Bazley against Temple for masses 1.2, 1 and 10 and charges −1, −1 and 3

In the 3D continuum (ħ = 1), three particles with masses 1.2, 1 and 10 and charges −1, −1 and 3 have
H = 5p₁²/12 + p₂²/2 + p₃²/20 + 1/r₁₂ − 3/r₁₃ − 3/r₂₃.
E is the bottom of the spectrum at zero total momentum.

Final and intermediate bounds are rounded outwards (lower ones down, upper ones up), with the masses around a fixed centre rounded up. Gaps come from the printed bounds.

1. Bazley's projection. Since p₃² = (p₁ + p₂)² = p₁²/5 − p₂²/4 + (5/4)(0.8p₁ + p₂)², the kinetic energy is at least that of masses 1.18 and 1.03 around a fixed centre. Without 1/r₁₂ the ground state is exp(−3.54r₁₃ − 3.09r₂₃), at −5.31 − 4.635 = −9.945, and the next level is 3.47625 higher. That alone gives E ≥ −9.945. The bare ground state has ⟨r₁₂⟩ = 3/7.08 + 3/6.18 − (3·3.54² + 7·3.54·3.09 + 3·3.09²)/(2·6.63³) ≤ 0.6642, so by Cauchy–Schwarz 1/r₁₂ is at least 1/0.6642 times its projector. That lifts this one state and leaves the next level where it is.
E ≥ −9.945 + min(1/0.6642, 3.47625) ≥ −8.440. It also shows that H's second level is at least −6.469.

2. Unscreened exponents. For ψ = exp(−3.21r₁₃ − 2.73r₂₃),
Hψ/ψ = −8.907675 − 0.004/r₁₃ + 0.003/r₂₃ + 1/r₁₂ − 0.87633·cos θ, with θ the angle at 3.
1/r₁₃ has mean and standard deviation 3.21, and 1/r₂₃ has 2.73; cos θ has mean 0 and variance 1/3. These are independent. Particle 2's cloud has the potential 1/r − (2.73 + 1/r)e^(−5.46r), and ⟨1/r₁₂²⟩ = ∫k dk/((1 + k²/41.2164)(1 + k²/29.8116))².
⟨1/r₁₂⟩ = 3.21·2.73·(3.21² + 3·3.21·2.73 + 2.73²)/5.94³ ≈ 1.84172
⟨1/r₁₂²⟩ = 2·8.7633²·17.757/2.8512² − 8·8.7633⁴·ln(3.21/2.73)/2.8512³ ≈ 5.79646, so Var(1/r₁₂) ≈ 2.4045
⟨1/(r₁₂r₁₃)⟩ = 3.21²·2.73·8.67/5.94² ≈ 6.91224, so their covariance is about 1.0003
⟨1/(r₁₂r₂₃)⟩ = 2.73²·3.21·9.15/5.94² ≈ 6.20410, so their covariance is about 1.1762
⟨cos θ/r₁₂⟩ = 8.7633²/5.94³ ≈ 0.36642
H's mean is −8.907675 − 0.004·3.21 + 0.003·2.73 + 1.84172, between −7.071 and −7.070, so E ≤ −7.070. Its variance, about (0.004·3.21)² + (0.003·2.73)² + 0.87633²/3 + 2.4045 − 0.008·1.0003 + 0.006·1.1762 − 1.75266·0.36642, is at most 2.018.
Temple's inequality, mean − variance/(second level − mean), gives E ≥ −7.071 − 2.018/(7.070 − 6.469) ≥ −10.429.

3. Screened exponents. For ψ = exp(−3r₁₃ − 2.4r₂₃),
Hψ/ψ = −7.368 − 0.2/r₁₃ − 0.36/r₂₃ + 1/r₁₂ − 0.72·cos θ.
1/r₁₃ has mean and standard deviation 3, and 1/r₂₃ has 2.4.
⟨1/r₁₂⟩ = 3·2.4·(3² + 3·3·2.4 + 2.4²)/5.4³ ≈ 1.6625514
⟨1/r₁₂²⟩ = 2·7.2²·14.76/3.24² − 8·7.2⁴·ln(3/2.4)/3.24³ ≈ 4.7290145, so Var(1/r₁₂) ≈ 1.9649
⟨1/(r₁₂r₁₃)⟩ = 3²·2.4·7.8/5.4² ≈ 5.7777778, so their covariance is about 0.79012
⟨1/(r₁₂r₂₃)⟩ = 2.4²·3·8.4/5.4² ≈ 4.9777778, so their covariance is about 0.98765
⟨cos θ/r₁₂⟩ = 7.2²/5.4³ ≈ 0.32922
H's mean is −7.368 − 0.2·3 − 0.36·2.4 + 1.6625514, between −7.170 and −7.169, so E ≤ −7.169. Its variance, about (0.2·3)² + (0.36·2.4)² + 0.72²/3 + 1.9649 − 0.4·0.79012 − 0.72·0.98765 − 1.44·0.32922, is at most 1.743.
Temple's inequality gives E ≥ −7.170 − 1.743/(7.169 − 6.469) = −9.66.

4. Retuned exponents, aimed at Temple's bound. For ψ = exp(−3.08r₁₃ − 2.5r₂₃),
Hψ/ψ = −1179673/150000 − 47/(375r₁₃) − 0.25/r₂₃ + 1/r₁₂ − 0.77·cos θ.
1/r₁₃ has mean and standard deviation 3.08, and 1/r₂₃ has 2.5.
⟨1/r₁₂⟩ = 3.08·2.5·(3.08² + 3·3.08·2.5 + 2.5²)/5.58³ ≈ 1.721183
⟨1/r₁₂²⟩ = 2·7.7²·15.7364/3.2364² − 8·7.7⁴·ln(3.08/2.5)/3.2364³ ≈ 5.066883, so Var(1/r₁₂) ≈ 2.1044
⟨1/(r₁₂r₁₃)⟩ = 3.08²·2.5·8.08/5.58² ≈ 6.154381, so their covariance is about 0.85314
⟨1/(r₁₂r₂₃)⟩ = 2.5²·3.08·8.66/5.58² ≈ 5.354023, so their covariance is about 1.0511
⟨cos θ/r₁₂⟩ = 7.7²/5.58³ ≈ 0.34125
H's mean is −1179673/150000 − (47/375)·3.08 − 0.25·2.5 + 1.721183, between −7.155 and −7.154, so E ≤ −7.154. Its variance, about ((47/375)·3.08)² + (0.25·2.5)² + 0.77²/3 + 2.1044 − (94/375)·0.85314 − 0.5·1.0511 − 1.54·0.34125, is at most 1.577.
Temple's inequality gives E ≥ −7.155 − 1.577/(7.154 − 6.469) ≥ −9.458.

Result: −8.440 ≤ E ≤ −7.169. Relative to the trial state's total binding, 7.169, the gaps are 38.7% (no repulsion), 17.7% (Bazley), 45.5% (Temple, unscreened exponents), 34.7% (Temple, screened exponents) and 31.9% (Temple, retuned exponents). A large basis gives −7.210 (uncertified), 1.23 above the lower bound and 0.041 below the upper. By Eckart's inequality, the ground state's weight in exp(−3r₁₃ − 2.4r₂₃) is at least (7.169 − 6.469)/(8.440 − 6.469) ≥ 0.35.